The 5pπ level of NaHe¹²⁺ at R = 2 bohr

An electron in ℝ³ has H = −½Δ − 11/r_A − 2/r_B in atomic units, with A and B fixed 2 apart. In ξ = (r_A+r_B)/2 and η = (r_B−r_A)/2, 5pπ has axial angular momentum m = 1, 3 nodes in ξ and no node in η. We enclose the 5pπ eigenvalue E.

Bounds are rounded outwards (lower ones down, upper ones up). Gaps and percentages come from the printed numbers, unless stated otherwise.

At R = 0 the level is the 5p state of charge 13, at −169/50. At large R, 5pπ becomes A's n = 5 parabolic state with n₁ = 3, n₂ = 0, at −121/50.

With E = −(1/2)p², 2r_Ar_B(H−E) splits into
X = −∂(ξ²−1)∂ + 1/(ξ²−1) + p²(ξ²−1) − 26ξ on ξ > 1 and Y = −∂(1−η²)∂ + 1/(1−η²) + p²(1−η²) − 18η on |η| < 1.
Let α be X's fourth eigenvalue, and β Y's lowest. Both grow with p, and they cancel at the p of 5pπ. So any p and λ with α ≥ λ ≥ −β prove E ≥ −(1/2)p², and the reverse inequalities prove the reverse.

For a lower bound take p = 2.42 and λ = 3.9, and put ν = 26/2p = 650/121 and x = 4.84(ξ−1). Expand in Laguerre functions, f = √x e^(−x/2) Σ cₖLₖ⁽¹⁾(x), whose squared norms go as the binomials C(k+1,1). X is the diagonal 9.68(k+1) − ν(ν−1) − 26, plus D†D with D = x d/dx + x/2 − 529/121, minus 2.42/(x+9.68). D†D is a sum of squares that link neighbouring k. The last term is −1/4 plus more squares, since f²x/(x+9.68) is the minimum of (f−d)² + xd²/9.68 over a second series d with coefficients dₖ. Dropping the squares that reach k ≥ 5 can only lower X − 3.9. It leaves a diagonal tail ≥ 4.44 and this form, exact in the proof and rounded here:
−43.96c₀² − 68.55c₁² − 73.79c₂² − 59.66c₃² − 26.18c₄² + (3.872c₀ + 2c₁)² + 2(2.872c₁ + 3c₂)² + 3(1.872c₂ + 4c₃)² + 4(0.8719c₃ + 5c₄)² + 0.25(c₀ − d₀)² + 0.5(c₁ − d₁)² + 0.75(c₂ − d₂)² + (c₃ − d₃)² + 1.25(c₄ − d₄)² + 0.05165(d₀ − d₁)² + 0.1550(d₁ − d₂)² + 0.3099(d₂ − d₃)² + 0.5165(d₃ − d₄)².
Gaussian elimination, here and below on the exact form, gives the pivots 0.302 (d₀), −28.9 (c₀), 0.698 (d₁), −45.9 (c₁), 1.18 (d₂), −38.6 (c₂), 1.75 (d₃), 4.74 (c₃), 1.59 (d₄), 10.9 (c₄). Each negative one counts an eigenvalue under λ, and with 3 negative pivots, α ≥ 3.9.

On series Σ (2l+1)uₗPₗ⁽¹⁾(η) of associated Legendre functions, Y + 3.9 has the form Σ C(l+1,2)[(2l+1)(l²+l−14.1)uₗ² + 18(l+2)(uₗ−uₗ₊₁)² + 5.8564(l+2)(l+3)(uₗ−uₗ₊₂)²/(2l+3)]. Dropping the squares that reach l ≥ 7 leaves a tail ≥ 41.9 and this symmetric 6×6 band matrix:
l | diagonal | to l+1 | to l+2 | pivot
1 | 31.76 | −54 | −14.06 | 31.8
2 | 198.7 | −216 | −50.20 | 107
3 | 799.0 | −540 | −117.1 | 254
4 | 2425 | −1080 | −223.6 | 726
5 | 5711 | −1890 | – | 3030
6 | 9730 | – | – | 7892
With no negative pivot, β ≥ −3.9 and E ≥ −(1/2)(2.42)² ≥ −2.929.

For an upper bound keep every square, but set the coefficients with k ≥ 5 or l ≥ 7 to zero, which can only raise α and β. At p = 2.4, λ = 3.5 and ν = 65/12, X − 3.5 gives
−44.07c₀² − 68.95c₁² − 74.62c₂² − 61.09c₃² − 28.37c₄² + (3.917c₀ + 2c₁)² + 2(2.917c₁ + 3c₂)² + 3(1.917c₂ + 4c₃)² + 4(0.9167c₃ + 5c₄)² + 5(−0.08333c₄)² + 0.25(c₀ − d₀)² + 0.5(c₁ − d₁)² + 0.75(c₂ − d₂)² + (c₃ − d₃)² + 1.25(c₄ − d₄)² + 0.05208(d₀ − d₁)² + 0.1563(d₁ − d₂)² + 0.3125(d₂ − d₃)² + 0.5208(d₃ − d₄)² + 0.7813d₄²,
with pivots 0.302 (d₀), −28.7 (c₀), 0.699 (d₁), −45.7 (c₁), 1.18 (d₂), −38.7 (c₂), 1.75 (d₃), 4.22 (c₃), 2.37 (d₄), −6.70 (c₄), so α < 3.5. Y + 3.5 gives Σ C(l+1,2)[(2l+1)(l²+l−14.5)uₗ² + 18(l+2)(uₗ−uₗ₊₁)² + 5.76(l+2)(l+3)(uₗ−uₗ₊₂)²/(2l+3)], which is about −27 at (u₁, u₂, u₃, u₄, u₅, u₆) = (14, 8, 3, 1, 0, 0). So β < −3.5 and E < −2.880.

Keeping N Laguerre and L Legendre terms, and tuning p, gives these bounds on E. The spreads are the distances between the two bounds on α, and on β, at the true p.
N | L | α spread | β spread | lower | upper | gap/(−E) | time
0 | 0 | – | – | −5.59 | none | – | 6 ms
5 | 2 | 0.0006 | 13 | −3.73 | −2.65 | 37% | 9 ms
5 | 4 | 0.0006 | 2 | −3.03 | −2.89 | 4.8% | 10 ms
5 | 6 | 0.0006 | 0.02 | −2.9043 | −2.9027 | 0.055% | 7 ms
5 | 8 | 0.0006 | 6×10⁻⁵ | −2.902904 | −2.902852 | 0.0018% | 8 ms
6 | 8 | 2×10⁻⁵ | 6×10⁻⁵ | −2.9028957 | −2.9028901 | 0.00019% | 7 ms
8 | 10 | 8×10⁻⁸ | 5×10⁻⁸ | −2.9028912549 | −2.9028912451 | 3.4×10⁻⁷% | 8 ms
The first row, with no squares, solves 16p + 13/p − 169/p² = 42.25. With long cuts but one whole group of squares omitted, the bound is −4.02 without D†D (38% too low), −3.52 without 18(1−η) (21% too low), −3.14 without p²(1−η²) (8.2% too low) and −2.9089 without the differences of the dₖ (0.21% too low).

Uncertified, the eigenfunctions of X and Y for 5pπ have ⟨ξ⟩ = 2.360, ⟨ξ²⟩ = 7.218, ⟨η⟩ = 0.717 and ⟨η²⟩ = 0.551. So ⟨1/r_A⟩ = (2.360 + 0.717)/(7.218 − 0.551) = 0.462, ⟨1/r_B⟩ = (2.360 − 0.717)/(7.218 − 0.551) = 0.246. Their unrounded values give ⟨−½Δ⟩ = 2.67 and, by the virial theorem, dE/dR = 0.12.

Changing B's charge at R = 2, cuts that reach a gap of 0.01% before rounding give:
Z_B | p | N | L | E
0 | 2.2 | 6 | 7 | [−2.4202, −2.4199]
0.5 | 2.3 | 6 | 7 | [−2.5390, −2.5388]
1 | 2.3 | 6 | 7 | [−2.6591, −2.6589]
1.5 | 2.4 | 5 | 7 | [−2.7805, −2.7801]
2 | 2.4 | 5 | 7 | [−2.9030, −2.9028]
2.5 | 2.5 | 5 | 7 | [−3.0268, −3.0267]
3 | 2.5 | 5 | 7 | [−3.1519, −3.1517]